Two qubits with antisymmetric exchange, and two modes with anisotropic and bond coupling

With Pauli matrices X, Y, Z and untruncated oscillators a and b, in units of a's quantum,
H = 0.25(Z₁ + Z₂) + X₁Z₂ − Z₁X₂ + a†a + 1.5b†b + [(0.4(X₁ + X₂) − 0.2i(Y₁ + Y₂))a† + h.c.] + 0.3(X₁Z₂ − Z₁X₂)(b + b†).
Bound the ground energy E from below, by sums of squares and by constraints on the ground state's moments.

Bounds are rounded outwards (lower ones down, upper ones up). Gaps and percentages come from the printed numbers, unless stated otherwise.

H is real. A Ritz state with up to 8 quanta gives E ≤ −2.38251872, which is S ≈ 0.321 below the uncoupled level at −2.062. Dropping the squares A†A with A = 0.4(X₁ + X₂) − 0.2i(Y₁ + Y₂) + a and 1.5A†A with A = 0.2(X₁Z₂ − Z₁X₂) + b leaves −0.52 + 0.09(Z₁ + Z₂) − 0.32X₁X₂ + X₁Z₂ − Z₁X₂ + 0.04Y₁Y₂, so E ≥ −2.5932, a gap of 0.66 S.

Any other squares A†A may be dropped too, if what remains acts on the qubits alone. Letting A combine a, a†, b, b† and qubit operators of the same symmetry gives −2.3909, closing 96% of that gap. Further terms in A, the best pair first, with the runners-up in brackets:
X₁b and X₁b†: −2.3869, 98% closed (in their place, the pair with X₂b would reach about −2.3869 and that with X₁a −2.3870).
iY₁X₂b and iY₁X₂b†: −2.3838, 99% closed (in their place, the pair with iX₁Y₂b would reach about −2.3854 and that with X₂b −2.3854).

Pruned and rounded, such a certificate is H = R + Σ Qᵢⱼvᵢ†vⱼ, with Q positive semidefinite and given by its lower triangle:
v = (X₁, iY₁, X₂, iY₂, iX₁Y₂, X₁Z₂, iY₁X₂, Z₁X₂, a, a†, b),
Q = [0.292; 0.025, 0.059; 0.243, 0.025, 0.292; 0.025, 0.057, 0.025, 0.059; −0.243, −0.07, −0.286, −0.07, 0.322; −0.083, −0.057, −0.091, −0.057, 0.13, 0.134; 0.286, 0.07, 0.243, 0.07, −0.28, −0.123, 0.322; −0.091, −0.057, −0.083, −0.057, 0.123, 0.011, −0.13, 0.134; 0.291, −0.154, 0.291, −0.154, −0.138, 0.067, 0.138, 0.067, 0.93; 0.109, 0.046, 0.109, 0.046, −0.138, −0.067, 0.138, −0.067, 0, 0.07; 0, 0, 0, 0, 0, 0.3, 0, −0.3, 0, 0, 1.5].
Expanding reproduces H's terms with oscillators, for example:
X₁a: 0.291 + 0.109 = 0.4
iY₁a: 0.154 + 0.046 = 0.2
X₂a: 0.291 + 0.109 = 0.4
iY₂a: 0.154 + 0.046 = 0.2
X₁Z₂b: 0.3
Z₁X₂b: −0.3
a†a: 0.93 + 0.07 = 1
b†b: 1.5
iX₁Y₂a: 0.138 − 0.138 = 0
X₁Z₂a: 0.067 − 0.067 = 0
What remains is R = −1.684 + 0.4(X₁ − X₂) + 0.466(Z₁ + Z₂) − 0.258X₁X₂ + 0.428(X₁Z₂ − Z₁X₂) − 0.136Y₁Y₂ + 0.332Z₁Z₂, whose lowest eigenvalue gives E ≥ −2.413. This short version closes 86% of the first gap.

Allowing every A that is linear in the oscillators is the same as minimizing ⟨H⟩ over moments of degree 2 with all ⟨A†A⟩ ≥ 0, and gives −2.382531. An eigenstate also has ⟨[H, O]⟩ = 0, which that optimum violates. For example, with shares from unrounded bounds:
[H, Y₁Y₂b] = 0.3(X₁Z₂ − Z₁X₂) − 0.5i(X₁Y₂b + Y₁X₂b) − 1.5Y₁Y₂b + 0.8i(Y₁Z₂ab + Y₁Z₂a†b + Z₁Y₂ab + Z₁Y₂a†b) has the mean 2.2e-4. Imposed alone, it closes under 1% of what is left.
A ground state has ⟨O†[H, O]⟩ ≥ 0 as well, since O cannot lower its energy. The cases that limit the fourth moments are
O = a²: ⟨0.8(X₁a†²a + X₂a†²a) − 0.4i(Y₁a†²a + Y₂a†²a) + 2a†²a²⟩ ≤ 0.
O = ab: ⟨0.4(X₁a†b†b + X₂a†b†b) − 0.2i(Y₁a†b†b + Y₂a†b†b) + 0.3(X₁Z₂a†b†a − Z₁X₂a†b†a) + 2.5a†b†ab⟩ ≤ 0.
O = b²: ⟨0.6(X₁Z₂b†²b − Z₁X₂b†²b) + 3b†²b²⟩ ≤ 0.

In the table O runs over the products whose commutator fits the degree, and ⟨Oᵢ†[H, Oⱼ]⟩ is a positive matrix.
constraints | moments | lower bound | gap/S | time
degree 2: squares | 125 | −2.382531 | 3.8e-5 | 40 ms
and [H, O] | 125 | −2.3825276 | 2.8e-5 | 40 ms
and O†[H, O] | 125 | −2.3825276 | 2.8e-5 | 60 ms
degree 4: squares alone | 571 | −2.382531 | 3.8e-5 | 0.5 s
and O†[H, O] for O = a², ab, b² | 571 | −2.38251942 | 2.2e-6 | 0.6 s
and [H, O] | 571 | −2.38251898 | 8.1e-7 | 0.8 s
and O†[H, O] | 571 | −2.38251874* | 6.2e-8 | 2 s
*Proved, but the solver was too inaccurate to tell whether these constraints give more.
Squares of degree 4 alone gain nothing, as their quartic terms cannot cancel. The solver's residuals are bounded with the ground state's ‖aᵏψ‖ ≤ 1.2ᵏ and ‖bᵏψ‖ ≤ 0.4ᵏ, which follow from taking those powers for O. Maximizing ⟨H⟩ under the last row's constraints gives E ≤ −2.3825187 with no trial state.

With ⟨H⟩ held below the Ritz bound, the sixth row encloses these moments of the equal mixture of ground states:
moment | first row's optimum (uncertified) | proved
⟨Z₁⟩ | −0.164 | [−0.1636, −0.1635]
⟨Z₂⟩ | −0.164 | [−0.1636, −0.1635]
⟨X₁Z₂⟩ | −0.952 | [−0.9517, −0.9515]
⟨Z₁X₂⟩ | 0.952 | [0.9515, 0.9517]
⟨X₁a⟩ | −0.145 | [−0.1450, −0.1449]
⟨iY₁a⟩ | 0.014 | [0.0137, 0.0138]
⟨X₂a⟩ | −0.145 | [−0.1450, −0.1449]
⟨iY₂a⟩ | 0.014 | [0.0137, 0.0138]
⟨X₁Z₂b⟩ | −0.369 | [−0.3689, −0.3688]